Sums of squares for the gap of a 5-state chain with a matrix-product ground state

On an infinite chain with the states |0⟩, |1⟩, |2⟩, |3⟩, |4⟩, Ω has amplitudes ⋯A(s₁)A(s₂)⋯, where
A(0) = [[1,0,0], [0,−1,0], [0,0,0]]
A(1) = [[0,1,0], [0,0,1], [0,0,0]]
A(2) = [[0,0,1], [1,0,0], [0,0,0]]
A(3) = [[0,0,1], [−1,0,0], [0,−1,0]]
A(4) = [[0,1,0], [0,0,1], [−1,0,0]]
In H = Σhᵢ, each h = 3P₁ + 3P₂ + 2P₃ acts on 2 adjacent sites. The P's project on the spans of these orthogonal vectors (squared norms in brackets):
P₁: φ₁ = |00⟩ + |13⟩ (2); φ₂ = |34⟩ − |43⟩ (2); φ₃ = |12⟩ − |21⟩ + |24⟩ (3); φ₄ = |12⟩ + |21⟩ + |31⟩ − |42⟩ (4); φ₅ = |00⟩ − |12⟩ − |13⟩ − |21⟩ + |31⟩ − |42⟩ (6); φ₆ = 2|00⟩ + 2|12⟩ − 2|13⟩ − 2|24⟩ − 4|31⟩ + 3|34⟩ − 2|42⟩ + 3|43⟩ (54)
P₂: φ₇ = |01⟩ − |04⟩ (2); φ₈ = |10⟩ + |22⟩ − |23⟩ (3); φ₉ = |01⟩ + |04⟩ + 2|10⟩ − |22⟩ + |23⟩ − |32⟩ − |33⟩ (10); φ₁₀ = |10⟩ + |22⟩ + 2|23⟩ + 3|32⟩ − 3|40⟩ (24); φ₁₁ = 6|01⟩ + 6|04⟩ − 3|10⟩ + 9|22⟩ + 6|23⟩ − |32⟩ + 4|33⟩ + 5|40⟩ (240)
P₃: φ₁₂ = |02⟩ − |14⟩ (2); φ₁₃ = |03⟩ − |11⟩ − |20⟩ (3); φ₁₄ = |11⟩ − |20⟩ − |30⟩ − |41⟩ (4); φ₁₅ = |02⟩ − |11⟩ + |14⟩ + |20⟩ − |30⟩ − |41⟩ (6); φ₁₆ = |02⟩ − |03⟩ + |14⟩ − |20⟩ − |30⟩ + 2|41⟩ − 3|44⟩ (18)
Bound the bulk gap Δ.

All bounds are rounded outwards (lower ones down, upper ones up). The percentage width comes from the printed bounds.

The entries of A(s₁)A(s₂) give the 2-site states that occur in Ω:
(1,1): |00⟩ + |12⟩ − |13⟩ − |24⟩ − |34⟩ + |42⟩ − |43⟩
(1,2): |01⟩ + |04⟩ − |10⟩ − |23⟩ − |33⟩ − |40⟩
(1,3): |02⟩ + |03⟩ + |11⟩ + |14⟩ + |41⟩ + |44⟩
(2,1): −|02⟩ + |03⟩ − |14⟩ + |20⟩ − |30⟩ − |44⟩
(2,2): |00⟩ − |13⟩ + |21⟩ + |24⟩ − |31⟩ − |34⟩ − |43⟩
(2,3): −|01⟩ − |04⟩ + |22⟩ + |23⟩ − |32⟩ − |33⟩
(3,1): −|32⟩ + |33⟩ − |40⟩
(3,2): |30⟩ − |41⟩ − |44⟩
(3,3): −|31⟩ − |34⟩ − |42⟩ − |43⟩
They span 9 of 25 dimensions. Products of length 2 span all 3×3 matrices and 3 sites have exactly 9 zero-energy states. So on any longer stretch those differ only by their end indices, and Ω is the infinite chain's only one.

The transfer map E(X) = ΣA(s)XA(s)ᵀ is [[1,2,2], [2,1,2], [1,1,0]] on X₁₁,X₂₂,X₃₃ and [[−1,2,0], [1,0,−1], [−1,−1,0]] on X₁₂,X₂₃,X₃₁ (likewise transposed). From (x + 1)⁴(x − 4)(x² − 3)² = 0 its top eigenvalue is λ = 4, with left eigenvector L = diag(1, 1, 1) and right R = diag(2, 2, 1). The next in modulus is 1.73, so the correlation length is 1.19.

Upper bound. Superpose, with phases zˣ = e^(ikx), the states in which site x has B in place of A, where B(0) = 2e₁₂, B(1) = −e₂₁, B(2) = −e₁₁ + e₂₂, B(3) = −4e₂₂, B(4) = −3e₂₁ − e₃₂ in matrix units eᵢⱼ. A term of H feels only the copies with B under it, and each φ contributes:
φ | N = ⟨φ|BA + zAB⟩ | weight × tr(N†LNR)/‖φ‖²
φ₁ | (−2−2z)e₁₂ − e₂₃ | 51/2 + 24 cos k
φ₂ | 3ze₁₂ − e₂₃ + (−1+3z)e₃₁ | 117/2 − 18 cos k
φ₃ | −e₂₃ | 1
φ₄ | −e₁₂ − e₂₃ + e₃₁ | 15/4
φ₅ | (−1+4z)e₁₂ + e₃₁ | 18 − 8 cos k
φ₆ | (−2−z)e₁₂ − e₂₃ + (5+3z)e₃₁ | 79/18 + (34/9) cos k
φ₇ | −2ze₂₁ | 12
φ₈ | (1−z)e₂₁ | 4 − 4 cos k
φ₉ | 4e₁₃ + (−4+4z)e₂₁ − 3ze₃₂ | 147/5 − (96/5) cos k
φ₁₀ | −3e₁₃ + (−5+2z)e₂₁ + (−3+3z)e₃₂ | 103/8 − (19/2) cos k
φ₁₁ | 9e₁₃ + (11+14z)e₂₁ + (5+7z)e₃₂ | 863/80 + (189/20) cos k
φ₁₂ | (2+2z)e₁₁ + e₂₂ | 18 + 16 cos k
φ₁₃ | (−1+z)e₁₁ + (2+2z)e₂₂ | 40/3 + 8 cos k
φ₁₄ | e₁₁ − e₂₂ + e₃₃ | 5/2
φ₁₅ | (1−2z)e₁₁ + (−2+2z)e₂₂ + e₃₃ | 9 − 8 cos k
φ₁₆ | (5+3z)e₁₁ + (−1−3z)e₂₂ + e₃₃ | 89/9 + 8 cos k
The sum 33541/144 + (91/36) cos k, over λ²tr(LR) = 80, is the energy per site: 2.880 at k = π. Copies 0,1,2,3 sites apart overlap by 33/10, −19/40, 39/40, −93/640, and the Fourier sum of all overlaps is the squared norm per site, 917/130. So Δ ≤ 0.409. The single mode Σₓe^(ikx)(Oₓ − ⟨O⟩)Ω with O = |3⟩⟨4| and k = 0 gives 0.990. Optimizing B on 1, 2, 3 sites (36, 180, 900 parameters, 5 s) gives Δ ≤ 0.341, 0.272, 0.263 at k = π.

Lower bounds. Let εₘ be the least nonzero level of m consecutive terms with open ends. Terms more than 1 apart commute, so their products are ≥ 0, and ‖h‖ ≤ 3. Squaring the block and adding its translates, as Knabe did, then gives Δ ≥ (mεₘ − 3)/(m − 1), which no length below makes positive. More flexibly, a semidefinite program makes Σᵢⱼhᵢhⱼ/(m − |i − j|) − γΣhᵢ/m + Y⊗1 − 1⊗Y ≥ 0 on the block, where Y acts on the excited states of m − 1 terms, within each class of strings that they connect. Over all translates Y cancels and only distant products are missing, so H² ≥ γH and Δ ≥ γ.
m | largest matrix | εₘ ≥ | unknowns in Y | γ | seconds
2 | 42 | 0.2453 | 51 | fails (≈ −1.4) | 0.04
3 | 209 | 0.2563 | 2301 | 0.0658 | 6

What mattered at m = 3. Each version of that inequality is limited by a worst block state (uncertified), whose products at distance 0, 1, … add up to about the best γ, in units of its energy. With Y = 0 it has 19, 53, 28% of its energy on successive terms, whereas Y forces equal shares.
version | % of its energy in the leading parts of h | products by distance | γ
Y = 0 | P₂: 45, P₁: 32, P₃: 23 | 2.769, −3.805, 0.231 | none
no products beyond distance 1 | P₂: 40, P₁: 35, P₃: 25 | 2.750, −3.436 | none
full | P₁: 35, P₂: 35, P₃: 30 | 2.6999, −2.8751, 0.2411 | 0.0658
The best trial state puts 40, 29, 31% of its energy in P₁, P₂, P₃.

So 0.0658 ≤ Δ ≤ 0.263, a width of 75% of the upper bound. A ring of 6 sites has gap 0.250 (uncertified).